A lower bound worked in full for carbon monosulfide (CS), (4e, 4o)

The bond length is set to 1.54 Å. H is the Coulomb Hamiltonian of 4 electrons in the 4 natural orbitals of a ¹A₁ CASSCF/cc-pVDZ solution, with 9 inner orbitals (7 a₁, 1 b₁, 1 b₂) kept full.

Orbitals (C2v labels; main atomic weights):
1 (b₁), 2 (b₂): π; S 3p 70%, C 2p 29%
3 (b₁), 4 (b₂): π*; C 2p 67%, S 3p 29%

With E_pq = Σ_σ a†_pσ a_qσ, and leaving out the constant energy of the nuclei and inner orbitals, H = Σ h_pq E_pq + ½ Σ (pq|rs)(E_pq E_rs − δ_qr E_ps). The integrals below, rounded to whole millihartrees (mEh), define this finite model, whose lower bounds say nothing about the continuum. Those not related to them by permutation symmetry are zero.
h₁₁ = −1650, h₂₂ = −1650, h₃₃ = −1339, h₄₄ = −1339, h₁₃ = 49, h₂₄ = −49
(11|11) = 429, (22|22) = 429, (33|33) = 471, (44|44) = 471, (11|22) = 391, (11|33) = 413, (11|44) = 384, (22|33) = 384, (22|44) = 413, (33|44) = 431
(12|12) = 19, (13|13) = 113, (14|14) = 11, (23|23) = 11, (24|24) = 113, (34|34) = 20
(11|13) = −18, (11|24) = 12, (12|14) = 3, (12|23) = −3, (12|34) = −15, (13|22) = −12, (13|24) = −90, (13|33) = 49, (13|44) = 43, (14|23) = −11, (14|34) = 3, (22|24) = 18, (23|34) = −3, (24|33) = −43, (24|44) = −49

Enclose its lowest singlet energy E by a trial state and a certificate short enough to check.

Energy bounds are rounded outwards (lower ones down, upper ones up), and floors on eigenvalues and the certificate's constant are rounded down. Gaps come from the printed energies.

The determinant Φ with occupations |2200⟩ has E₀ = 2h₁₁ + 2h₂₂ + (11|11) + (22|22) + 4(11|22) − 2(12|12) = −4216. These orthogonal functions have its spin:
E₃₁E₄₂Φ, with squared norm 4 and coupling to Φ 4(13|24) − 2(14|23) = −338
E₃₁²Φ/2, with coupling to Φ (13|13) = 113, lies −2h₁₁ + 2h₃₃ − (11|11) + (33|33) − 4(11|22) + 4(22|33) + 2(12|12) − 2(23|23) = 652 above it
E₄₂²Φ/2, with coupling to Φ (24|24) = 113
E₃₁²E₄₂²Φ/4, with coupling to Φ 0
On Φ and these, H − E₀ has the lower triangle [0; −338, 3398; 113, −330, 652; 113, −330, 0, 652; 0, −338, 113, 113, 1486]. The coefficients 1, 0.07, −0.13, −0.13, 0.04 give E ≤ −4216 − 57.2458/1.055 ≤ −4270.26. Full CI, which is numerically exact, gives E ≤ −4274.120, so the correlation energy E₀ − E is 58.120 mEh.

On 4 electrons, H is a sum over pairs of K = (h + h′)/3 + v, where h and h′ act on the pair's two electrons and v is their repulsion. A singlet has on average 3 singlet and 3 triplet pairs. Each costs at least K's lowest eigenvalue for its spin (the D condition). The normalized pair 11 has 2×(−1650)/3 + 429 = −671.0, and 12 has (−1650 − 1650)/3 + 391 ± 19. Here are K's blocks, as rounded lower triangles, each with a floor on its eigenvalues that was proved by exact elimination.
Singlet 11, 13, 22, 24, 33, 44: [−671.0; −2.4, −470.3; 19.0, −4.2, −671.0; 4.2, −26.0, 2.4, −470.3; 113.0, 92.4, 11.0, −4.2, −421.7; 11.0, 4.2, 113.0, −92.4, 20.0, −421.7] ≥ −730.3
Singlet 12, 14, 23, 34: [−690.0; −1.3, −601.3; 1.3, −105.0, −601.3; −101.0, 62.3, −62.3, −441.7] ≥ −729.6
Triplet 12, 14, 23, 34: [−728.0; −7.3, −623.3; −7.3, 75.0, −623.3; −79.0, 56.3, 56.3, −481.7] ≥ −752.1
Triplet 13, 24: [−696.3; −4.0, −696.3] ≥ −700.4
So E ≥ −3×730.3 − 3×752.1 = −4447.2, a gap of 298% of the correlation energy.

Holes give the Q condition. The full shell has the Fock elements F₁₁ = −1650 + 429 + 2×391 − 19 + 2×413 − 113 + 2×384 − 11 = 1012, F₂₂ = −1650 + 429 + 2×391 − 19 + 2×384 − 11 + 2×413 − 113 = 1012, F₃₃ = −1339 + 471 + 2×413 − 113 + 2×384 − 11 + 2×431 − 20 = 1444, F₄₄ = −1339 + 471 + 2×384 − 11 + 2×413 − 113 + 2×431 − 20 = 1444, F₁₃ = 142 and F₂₄ = −142, and the energy tr(h + F) = −1066. Its 4 holes have −F for h and the same repulsion, and form 3 singlet and 3 triplet pairs.
Singlet 11, 13, 22, 24, 33, 44: [−245.7; −92.4, −292.7; 19.0, −4.2, −245.7; 4.2, −26.0, 92.4, −292.7; 113.0, 2.4, 11.0, −4.2, −491.7; 11.0, 4.2, 113.0, −2.4, 20.0, −491.7] ≥ −552.2
Singlet 12, 14, 23, 34: [−264.7; 62.3, −423.7; −62.3, −105.0, −423.7; −101.0, −1.3, 1.3, −511.7] ≥ −551.5
Triplet 12, 14, 23, 34: [−302.7; 56.3, −445.7; 56.3, 75.0, −445.7; −79.0, −7.3, −7.3, −551.7] ≥ −575.5
Triplet 13, 24: [−518.7; −4.0, −518.7] ≥ −522.7
So E ≥ −1066 − 3×552.2 − 3×575.5 = −4449.1, a gap of 301%.

Subtracting squares first does better. Let γ_pq = ⟨E_pq⟩ and Γ_pq,rs = Σ_στ ⟨a†_pσ a†_qτ a_sτ a_rσ⟩ = Γ_qp,sr = Γ_rs,pq in a real state, so that ⟨H⟩ = Σ h_pq γ_pq + ½ Σ (pr|qs) Γ_pq,rs. ‖B‖² is ⟨B†B⟩ summed over any spin components, and P†_pq = a†_p↑a†_q↓ + a†_q↑a†_p↓ (one term if p = q).
s₁ = ‖E₂₄ − 0.91E₁₃ − 0.35E₃₁ + 0.33E₄₂‖² = 0.1225γ₁₁ + 0.1089γ₂₂ + 0.8281γ₃₃ + γ₄₄ + 0.9506Γ₁₃,₃₁ + 1.1089Γ₂₄,₄₂ + 0.637Γ₁₁,₃₃ − 1.3006Γ₁₂,₃₄ − 2.051Γ₁₄,₃₂ + 0.66Γ₂₂,₄₄
s₂ = ‖P†₂₂ + 0.67P†₁₁ + 0.21P†₄₄ + 0.16P†₃₃‖² = 1.5186 − 0.4489γ₁₁ − γ₂₂ − 0.0256γ₃₃ − 0.0441γ₄₄ + 0.22445Γ₁₁,₁₁ + 0.5Γ₂₂,₂₂ + 0.0128Γ₃₃,₃₃ + 0.02205Γ₄₄,₄₄ + 0.67Γ₁₁,₂₂ + 0.1072Γ₁₁,₃₃ + 0.1407Γ₁₁,₄₄ + 0.16Γ₂₂,₃₃ + 0.21Γ₂₂,₄₄ + 0.0336Γ₃₃,₄₄
s₃ = ‖P†₁₂ − 0.59P†₂₃ + 0.12P†₁₄ − 0.12P†₃₄‖² = 2.7538 − 1.0144γ₁₁ − 1.3481γ₂₂ − 0.3625γ₃₃ − 0.0288γ₄₄ + 1.2088γ₁₃ − 0.3816γ₂₄ + Γ₁₂,₁₂ + Γ₁₂,₂₁ + 0.0144Γ₁₄,₁₄ + 0.0144Γ₁₄,₄₁ + 0.3481Γ₂₃,₂₃ + 0.3481Γ₂₃,₃₂ + 0.0144Γ₃₄,₃₄ + 0.0144Γ₃₄,₄₃ + 0.24Γ₁₂,₁₄ − 1.18Γ₁₂,₂₃ − 1.18Γ₁₂,₃₂ − 0.24Γ₁₂,₃₄ + 0.24Γ₁₂,₄₁ − 0.24Γ₁₂,₄₃ − 0.1416Γ₁₄,₂₃ − 0.1416Γ₁₄,₃₂ − 0.0288Γ₁₄,₃₄ − 0.0288Γ₁₄,₄₃ + 0.1416Γ₂₃,₃₄ + 0.1416Γ₂₃,₄₃
s₄ = ‖P†₂₂ + 0.22P†₂₄ + 0.15P†₄₄ − 0.05P†₁₃‖² = 1.1243 − 0.0025γ₁₁ − 1.0484γ₂₂ − 0.0025γ₃₃ − 0.0709γ₄₄ − 0.506γ₂₄ + 0.0025Γ₁₃,₁₃ + 0.0025Γ₁₃,₃₁ + 0.5Γ₂₂,₂₂ + 0.0484Γ₂₄,₂₄ + 0.0484Γ₂₄,₄₂ + 0.01125Γ₄₄,₄₄ − 0.1Γ₁₃,₂₂ − 0.022Γ₁₃,₂₄ − 0.022Γ₁₃,₄₂ − 0.015Γ₁₃,₄₄ + 0.44Γ₂₂,₂₄ + 0.15Γ₂₂,₄₄ + 0.066Γ₂₄,₄₄
s₅ = ‖P†₁₁ − 0.43P†₁₃ + 0.09P†₃₃‖² = 1.3779 − 1.1849γ₁₁ − 0.193γ₃₃ + 0.9374γ₁₃ + 0.5Γ₁₁,₁₁ + 0.1849Γ₁₃,₁₃ + 0.1849Γ₁₃,₃₁ + 0.00405Γ₃₃,₃₃ − 0.86Γ₁₁,₁₃ + 0.09Γ₁₁,₃₃ − 0.0774Γ₁₃,₃₃
s₆ = ‖E₂₃ + 0.93E₂₁ + 0.69E₁₄ − 0.5E₃₄‖² = 0.8649γ₁₁ + γ₃₃ + 0.7261γ₄₄ + 1.86γ₁₃ + 0.8649Γ₁₂,₂₁ + 0.4761Γ₁₄,₄₁ + Γ₂₃,₃₂ + 0.25Γ₃₄,₄₃ + 1.2834Γ₁₁,₂₄ + 1.86Γ₁₂,₂₃ − 0.93Γ₁₃,₂₄ + 1.38Γ₁₃,₄₂ − 0.69Γ₁₄,₄₃ − Γ₂₄,₃₃
s₇ = ‖E₁₃ + 0.39E₄₄ + 0.2E₃₁ − 0.18E₄₂‖² = 0.04γ₁₁ + 0.0324γ₂₂ + γ₃₃ + 0.1521γ₄₄ − 0.1404γ₂₄ + 1.04Γ₁₃,₃₁ + 0.0324Γ₂₄,₄₂ + 0.1521Γ₄₄,₄₄ + 0.4Γ₁₁,₃₃ − 0.36Γ₁₂,₃₄ − 0.072Γ₁₄,₃₂ + 0.936Γ₁₄,₃₄ − 0.1404Γ₂₄,₄₄
s₈ = ‖E₂₄ − 0.2E₃₁ + 0.17E₄₂ + 0.08E₁₁‖² = 0.0464γ₁₁ + 0.0289γ₂₂ + γ₄₄ + 0.0064Γ₁₁,₁₁ + 0.04Γ₁₃,₃₁ + 1.0289Γ₂₄,₄₂ − 0.032Γ₁₁,₁₃ + 0.1872Γ₁₂,₁₄ − 0.4Γ₁₂,₃₄ − 0.068Γ₁₄,₃₂ + 0.34Γ₂₂,₄₄
s₉ = ‖E₁₄ − 0.88E₂₃ − 0.56E₃₄ − 0.1E₂₁‖² = 0.01γ₁₁ + 0.7744γ₃₃ + 1.3136γ₄₄ + 0.176γ₁₃ + 0.01Γ₁₂,₂₁ + Γ₁₄,₄₁ + 0.7744Γ₂₃,₃₂ + 0.3136Γ₃₄,₄₃ − 0.2Γ₁₁,₂₄ + 0.176Γ₁₂,₂₃ + 0.112Γ₁₃,₂₄ − 1.76Γ₁₃,₄₂ − 1.12Γ₁₄,₄₃ + 0.9856Γ₂₄,₃₃

In ⟨H⟩ − 87.6s₁ − 26s₂ − 36s₃ − 96.5s₄ − 69.3s₅ − 14s₆ − 63s₇ − 53s₈ − 26.9s₉, these coefficients change:
constant: −1.5186×26 − 2.7538×36 − 1.1243×96.5 − 1.3779×69.3 ≥ −342.61
γ₁₁: −1650 − 0.1225×87.6 + 0.4489×26 + 1.0144×36 + 0.0025×96.5 + 1.1849×69.3 − 0.8649×14 − 0.04×63 − 0.0464×53 − 0.01×26.9 ≈ −1547.54
γ₂₂: −1650 − 0.1089×87.6 + 26 + 1.3481×36 + 1.0484×96.5 − 0.0324×63 − 0.0289×53 ≈ −1487.41
γ₃₃: −1339 − 0.8281×87.6 + 0.0256×26 + 0.3625×36 + 0.0025×96.5 + 0.193×69.3 − 14 − 63 − 0.7744×26.9 ≈ −1482.04
γ₄₄: −1339 − 87.6 + 0.0441×26 + 0.0288×36 + 0.0709×96.5 − 0.7261×14 − 0.1521×63 − 53 − 1.3136×26.9 ≈ −1525.66
γ₁₃: 98 − 1.2088×36 − 0.9374×69.3 − 1.86×14 − 0.176×26.9 ≈ −41.25
γ₂₄: −98 + 0.3816×36 + 0.506×96.5 + 0.1404×63 ≈ −26.59
Γ₁₁,₁₁: 214.5 − 0.22445×26 − 0.5×69.3 − 0.0064×53 ≈ 173.68
Γ₁₂,₁₂: 391 − 36 = 355
Γ₁₂,₂₁: 19 − 36 − 0.8649×14 − 0.01×26.9 ≈ −29.38
Γ₁₃,₁₃: 413 − 0.0025×96.5 − 0.1849×69.3 ≈ 399.95
Γ₁₃,₃₁: 113 − 0.9506×87.6 − 0.0025×96.5 − 0.1849×69.3 − 1.04×63 − 0.04×53 ≈ −50.97
Γ₁₄,₁₄: 384 − 0.0144×36 ≈ 383.48
Γ₁₄,₄₁: 11 − 0.0144×36 − 0.4761×14 − 26.9 ≈ −23.08
Γ₂₂,₂₂: 214.5 − 0.5×26 − 0.5×96.5 = 153.25
Γ₂₃,₂₃: 384 − 0.3481×36 ≈ 371.47
Γ₂₃,₃₂: 11 − 0.3481×36 − 14 − 0.7744×26.9 ≈ −36.36
Γ₂₄,₂₄: 413 − 0.0484×96.5 ≈ 408.33
Γ₂₄,₄₂: 113 − 1.1089×87.6 − 0.0484×96.5 − 0.0324×63 − 1.0289×53 ≈ −45.38
Γ₃₃,₃₃: 235.5 − 0.0128×26 − 0.00405×69.3 ≈ 234.89
Γ₃₄,₃₄: 431 − 0.0144×36 ≈ 430.48
Γ₃₄,₄₃: 20 − 0.0144×36 − 0.25×14 − 0.3136×26.9 ≈ 7.55
Γ₄₄,₄₄: 235.5 − 0.02205×26 − 0.01125×96.5 − 0.1521×63 ≈ 224.26
Γ₁₁,₁₃: −36 + 0.86×69.3 + 0.032×53 ≈ 25.29
Γ₁₁,₂₂: 19 − 0.67×26 = 1.58
Γ₁₁,₂₄: 6 − 1.2834×14 + 0.2×26.9 ≈ −6.59
Γ₁₁,₃₃: 113 − 0.637×87.6 − 0.1072×26 − 0.09×69.3 − 0.4×63 ≈ 22.97
Γ₁₁,₄₄: 11 − 0.1407×26 ≈ 7.34
Γ₁₂,₁₄: 24 − 0.24×36 − 0.1872×53 ≈ 5.44
Γ₁₂,₂₃: −6 + 1.18×36 − 1.86×14 − 0.176×26.9 ≈ 5.71
Γ₁₂,₃₂: −24 + 1.18×36 = 18.48
Γ₁₂,₃₄: −180 + 1.3006×87.6 + 0.24×36 + 0.36×63 + 0.4×53 ≈ −13.55
Γ₁₂,₄₁: 6 − 0.24×36 = −2.64
Γ₁₂,₄₃: −22 + 0.24×36 = −13.36
Γ₁₃,₂₂: −6 + 0.1×96.5 = 3.65
Γ₁₃,₂₄: −30 + 0.022×96.5 + 0.93×14 − 0.112×26.9 ≈ −17.87
Γ₁₃,₃₃: 98 + 0.0774×69.3 ≈ 103.36
Γ₁₃,₄₂: −22 + 0.022×96.5 − 1.38×14 + 1.76×26.9 ≈ 8.15
Γ₁₃,₄₄: 6 + 0.015×96.5 ≈ 7.45
Γ₁₄,₂₃: −30 + 0.1416×36 ≈ −24.9
Γ₁₄,₃₂: −180 + 2.051×87.6 + 0.1416×36 + 0.072×63 + 0.068×53 ≈ 12.91
Γ₁₄,₃₄: 86 + 0.0288×36 − 0.936×63 ≈ 28.07
Γ₁₄,₄₃: 6 + 0.0288×36 + 0.69×14 + 1.12×26.9 ≈ 46.82
Γ₂₂,₂₄: 36 − 0.44×96.5 = −6.46
Γ₂₂,₃₃: 11 − 0.16×26 = 6.84
Γ₂₂,₄₄: 113 − 0.66×87.6 − 0.21×26 − 0.15×96.5 − 0.34×53 ≈ 17.23
Γ₂₃,₃₄: −6 − 0.1416×36 ≈ −11.1
Γ₂₃,₄₃: −86 − 0.1416×36 ≈ −91.1
Γ₂₄,₃₃: −6 + 14 − 0.9856×26.9 ≈ −18.51
Γ₂₄,₄₄: −98 − 0.066×96.5 + 0.1404×63 ≈ −95.52
Γ₃₃,₄₄: 20 − 0.0336×26 ≈ 19.13
Sharing each, unrounded, among its equal moments gives new integrals, and a new K.
Singlet 11, 13, 22, 24, 33, 44: [−684.35; 8.16, −660.88; 1.58, 2.58, −685.11; −4.66, −4.86, −10.83, −641.41; 22.97, 63.37, 6.84, −13.09, −518.25; 7.34, 5.27, 17.23, −73.81, 19.13, −568.59] ≥ −687.74
Singlet 12, 14, 23, 34: [−686.03; −3.03, −664.00; 5.22, −6.00, −654.71; −13.45, 30.57, −55.53, −564.54] ≥ −687.74
Triplet 12, 14, 23, 34: [−627.27; −0.39, −617.84; 0.49, −18.90, −581.99; −0.09, −16.25, 44.43, −579.63] ≥ −627.39
Triplet 13, 24: [−558.95; −13.01, −550.64] ≥ −568.46
So E ≥ −342.61 − 3×687.74 − 3×627.39 = −4288.00, a gap of 24%, and with the short trial state −4288.00 ≤ E ≤ −4270.26.

What each square buys, with the weights optimized afresh each time:
square | E ≥ with those up to it | E ≥ with all but it
s₁ | −4342.0 | −4392.2
s₂ | −4322.1 | −4319.3
s₃ | −4316.9 | −4319.8
s₄ | −4305.8 | −4306.9
s₅ | −4303.9 | −4304.9
s₆ | −4302.1 | −4301.6
s₇ | −4299.7 | −4300.1
s₈ | −4298.6 | −4298.7
s₉ | −4287.9 | −4298.6

A semidefinite program over all squares of aa, a†a† and a†a (DQG) certifies −4276.23 (a gap of 3.6%, in 0.06 s). Adding T1 and T2′, the sums of two squares of cubic operators whose three-electron terms cancel, gives −4274.731 (a gap of 1.1%, in 0.2 s).